Free energy of a sixteen-vertex model on the square lattice

Each edge of the infinite square lattice is empty (0) or carries a bond (1). A vertex has Boltzmann weight 1 with no bond; 2 with one bond or two bonds in line; 3 with four bonds; and is otherwise forbidden. Bound κ = lim Z^(1/N), where Z sums these weights on a rectangle of N vertices, with the outgoing edges free. The free energy per vertex is −kT ln κ.

Bounds are rounded outwards (lower ones down, upper ones up), and the gaps between them come from the printed numbers.

Let λₙ and μₙ be the growth factors of Z per row on an open strip and on a cylinder, with rows of n vertices. Building Z column by column instead uses a matrix S that is symmetric, because the weights are mirror symmetric. Rayleigh's principle for S, with half of a strip as trial vector, gives κ^(n−m) ≥ λₙ/λₘ for even m < n, and tr Sⁿ gives κⁿ ≤ μₙ for even n (Calkin–Wilf).

Each growth factor is the top eigenvalue of a transfer matrix T, in which a row stands for the n edges that lead to the next. Rows equivalent under spatial symmetry form one class. Entry (i, j) sums the weights of all rows of class j that can follow one of class i. Rows that are forbidden, or that nothing can follow, are left out.

With no vertices a row is one free edge, so λ₀ = 2.
Strip of 1, on 0, 1: T = [7 2; 2 5], so λ₁ = 6 + √5 ≈ 8.2361.
Strip of 2, on 00, 01, 11: T = [25 12 4; 6 22 4; 4 8 13] has the characteristic factor x³ − 60x² + 1041x − 5446, so λ₂ ≈ 34.246.
Cylinder of 2, joined both ways round, on 00, 01, 11: T = [13 4 4; 2 12 4; 4 8 13] has the characteristic factor x³ − 38x² + 425x − 1444, so μ₂ ≈ 21.103.
Strip of 3, on 000, 001, 010, 011, 101, 111: T = [89 44 18 24 4 8; 22 68 12 20 16 8; 18 24 66 24 8 8; 12 20 12 56 8 8; 4 32 8 16 46 8; 8 16 8 16 8 35] maps (55, 35, 35, 24, 22, 17) to (7865, 4978, 5028, 3436, 3152, 2435), so 4978/35 ≤ λ₃ ≤ 5028/35. Numerically, λ₃ ≈ 142.92.
Cylinder of 3, on 000, 001, 011, 111: T = [45 30 12 8; 10 42 16 8; 4 16 38 8; 8 24 24 35] maps (13, 9, 7, 11) to (1027, 708, 550, 873), so 550/7 ≤ μ₃ ≤ 873/11. Numerically, μ₃ ≈ 78.854.
Strip of 4, on 0000, 0001, 0010, 0011, 0101, 0110, 0111, 1001, 1011, 1111: T = [317 156 132 88 24 36 48 20 16 16; 78 248 56 52 56 24 40 56 40 16; 66 56 270 68 84 36 48 8 24 16; 44 52 68 186 32 24 40 8 60 16; 12 56 84 32 184 24 40 32 48 16; 36 48 72 48 48 180 48 16 32 16; 24 40 48 40 40 24 148 16 32 16; 20 112 16 16 64 16 32 164 64 16; 8 40 24 60 48 16 32 32 138 16; 16 32 32 32 32 16 32 16 32 97] maps (47, 30, 30, 21, 19, 21, 15, 19, 13, 11) to (28083, 17806, 18022, 12394, 11444, 12608, 8988, 11272, 7862, 6555), so 12394/21 ≤ λ₄ ≤ 7862/13. Numerically, λ₄ ≈ 597.37.
Cylinder of 4, on 0000, 0001, 0011, 0101, 0111, 1111: T = [161 136 80 8 32 16; 34 162 56 36 40 16; 20 56 124 16 48 16; 4 72 32 104 48 16; 8 40 48 24 110 16; 16 64 64 32 64 97] maps (29, 19, 14, 13, 11, 17) to (9101, 6028, 4388, 4084, 3458, 5345), so 4388/14 ≤ μ₄ ≤ 6028/19. Numerically, μ₄ ≈ 315.08.

Each eigenvalue lies between a Rayleigh quotient and the largest ratio (Tv)ᵢ/vᵢ of a positive vector (Collatz–Wielandt), and what follows uses those enclosures unrounded, or the exact values. The table skips some odd n, takes the best m, and gives the least gap so far in ln κ over the estimated entropy, Δ ≈ 0.779 per vertex.
n | m | κ ≥ | κ ≤ | gap/Δ | time
1 | 0 | 4.1180 | – | – | <0.01 s
2 | 0 | 4.1379 | 4.5939 | 13% | <0.01 s
3 | 2 | 4.1734 | – | 12% | <0.01 s
4 | 2 | 4.1765 | 4.2132 | 1.1% | <0.01 s
5 | 4 | 4.1823 | – | 0.94% | <0.01 s
6 | 4 | 4.1829 | 4.1872 | 0.13% | <0.01 s
8 | 6 | 4.18408 | 4.18470 | 0.019% | <0.01 s
10 | 8 | 4.184310 | 4.184408 | 0.0030% | 0.01 s
12 | 10 | 4.184352 | 4.184370 | 0.00055% | 0.04 s
14 | 12 | 4.1843612 | 4.1843642 | 9.2×10⁻⁵% | 0.2 s
16 | 14 | 4.18436282 | 4.18436337 | 1.7×10⁻⁵% | 0.7 s

Altogether 1.43135443 ≤ ln κ ≤ 1.43135458. With all weights raised to the powers 1 ∓ 0.001, μ₁₆ gives κ ≤ 4.18163364 and κ ≤ 4.18709531. As ln κ is convex in that power, chords to κ ≥ 4.18436282 bound its slope, the mean log weight per vertex: 0.65244 ≤ ⟨ln w⟩ ≤ 0.65282. So the entropy has 0.77853 ≤ ln κ − ⟨ln w⟩ ≤ 0.77892.